Pairing of 33 active spin-½ fermions in momentum shells of a periodic square: quasi-spin bounds

Above two frozen levels, the model keeps four levels at ε = 0, 2, 3, 6 (in model units), with room for 4, 4, 8, 4 time-reversed pairs. Of the 33 spin-½ fermions, one in level 4 stays unpaired (seniority 1), and its fixed energy 6 is left out. With p_j pairs in level j, and S₊ = Σ S_j₊ creating a pair in any state,
H = 4 p₂ + 6 p₃ + 12 p₄ − G S₊S₋, G = 0.5.
Bound the lowest energy E in this sector.

Bounds are rounded outwards (lower ones down, upper ones up), and the terms that go into them to the safe side. Gaps come from the printed numbers, unless stated otherwise.

Blocking leaves Ω = 4, 4, 8, 3 places for 16 pairs. The levels are quasi-spins 2, 2, 4, 3/2, with S_j₊S_j₋ = p_j(Ω_j − p_j + 1). The Fermi sea p = (4, 4, 8, 0) gives E ≤ 64 − 0.5·(4·1 + 4·1 + 8·1) = 56. The total quasi-spin is ≤ 19/2, so its Casimir gives S₊S₋ ≤ 16·4 = 64 and E ≥ 64 − 0.5·64 = 32. The state φ that attains 64 fills each level to 16/19, and has energy (16/19)·100 − 32 ≤ 52.22.

Schur complement. The state φ draws 16 of 19 places without replacement, so its energy variance is (16·3/18)·[784/19 − (100/19)²] ≤ 36.167. Orthogonal to φ the quasi-spin is ≤ 17/2, so S₊S₋ ≤ 15·3 and H ≥ 64 − 0.5·45 = 41.5. With φ's energy rounded down, the lower root of (52.21 − E)(41.5 − E) = 36.167 gives E ≥ 38.80.

Hole pairs as bosons. The full levels have Σ 2ε_jΩ_j = 100, and S₊S₋ = S₋S₊ + 13. Since Ω_j − p_j ≥ S_j₋S_j₊/Ω_j, Cauchy–Schwarz shows that each of the 3 missing pairs takes away at most z, for any z > 12 with G Σ Ω_j/(z − 2ε_j) ≤ 1. At z = 16.466 that sum is 0.5·(4/16.466 + 4/12.466 + 8/10.466 + 3/4.466) < 1, so E ≥ 100 − 6.5 − 3·16.466 ≥ 44.10.

Two-level pieces. Write H as a sum of three pieces, each with one step of the spectrum and a share of G, so that E is at least the sum of their minima. With q pairs above level k, a piece is tridiagonal in q, for two quasi-spins that Perron–Frobenius makes maximal.
k | piece | quasi-spins | q | lowest ≥
1 | 4 q − 0.04 S₊S₋ | 2, 15/2 | 12 to 15 | 45.862
2 | 2 q − 0.08 S₊S₋ | 4, 11/2 | 8 to 11 | 12.162
3 | 6 q − 0.38 S₊S₋ | 8, 3/2 | 0 to 3 | −11.802
Piece 1 has diagonal (45.92, 50.2, 54.64, 59.24) and off-diagonal −0.04·(√156, √168, √90). Shifted by −45.862, its pivots are 0.0580, 0.0346, 0.998, 13 > 0.
Piece 2 has diagonal (12.8, 14.72, 16.96, 19.52) and off-diagonal −0.08·(√216, √280, √198). Shifted by −12.162, its pivots are 0.638, 0.391, 0.218, 1.5 > 0.
Piece 3 has diagonal (−6.08, −6.54, −5.48, −2.9) and off-diagonal −0.38·(√48, √120, √126). Shifted by 11.802, its pivots are 5.72, 4.05, 2.04, 0.0015 > 0.
Summing all three, E ≥ 46.22.

Barta. No off-diagonal element of H is positive, so E is at least the least local energy Hψ/ψ of any ψ > 0. With the amplitude Π x_j^p_j on each placement of the 16 pairs, Hψ/ψ = Σ 2ε_j p_j − G[16 + (Σ p_j/x_j)(Σ (Ω_j − p_j) x_j)]. For x = 1, 0.757, 0.636, 0.271, the five lowest of the 20 fillings p and the highest are
(4, 4, 5, 3): 82 − 0.5·(16 + 28.216·1.908) ≥ 47.08
(1, 4, 8, 3): 100 − 0.5·(16 + 29.933·3) ≥ 47.10
(4, 1, 8, 3): 88 − 0.5·(16 + 28.97·2.271) ≥ 47.10
(4, 4, 8, 0): 64 − 0.5·(16 + 21.863·0.813) ≥ 47.11
(4, 3, 6, 3): 84 − 0.5·(16 + 28.4671·2.029) ≥ 47.12
(3, 4, 8, 1): 76 − 0.5·(16 + 24.553·1.542) ≥ 49.06
So E ≥ 47.08.

The projected BCS state (S₁₊ + 0.73 S₂₊ + 0.6 S₃₊ + 0.26 S₄₊)¹⁶|blocked⟩/16! has a squared norm of about 0.000379, the t¹⁶ coefficient of (1 + t)⁴ (1 + 0.5329 t)⁴ (1 + 0.36 t)⁸ (1 + 0.0676 t)³. It has ⟨p⟩ ≈ 3.81, 3.65, 6.98, 1.56 and, from unrounded values, Σ 2ε_j⟨p_j⟩ ≤ 75.2522 and ⟨S₊S₋⟩ ≥ 54.5587, so E ≤ 75.2522 − 0.5·54.5587 ≤ 47.973. Barta's least and greatest local energies Hψ/ψ for a converged ψ > 0 (20 components, 20 ms) give 47.960 ≤ E ≤ 47.961, with ⟨p⟩ ≈ 3.81, 3.65, 6.98, 1.56. That upper bound is a gain of 8.039 on the sea, of which this projected state misses 0.15%.

The column G = 0.5 gives the gap from each lower bound above to 47.961, as a share of that gain. The other two use their own gains, and retuned, unrounded bounds.
method | G = 0.125 | G = 0.5 | G = 2 | time
Casimir | 4080% | 199% | 25% | <1 ms
Schur | 3706% | 114% | 1.1% | <1 ms
bosons | 8.5% | 48% | 13% | 70 ms
two-level pieces | 36% | 22% | 0.87% | 40 ms
Barta | 165% | 11% | 0.18% | 20 ms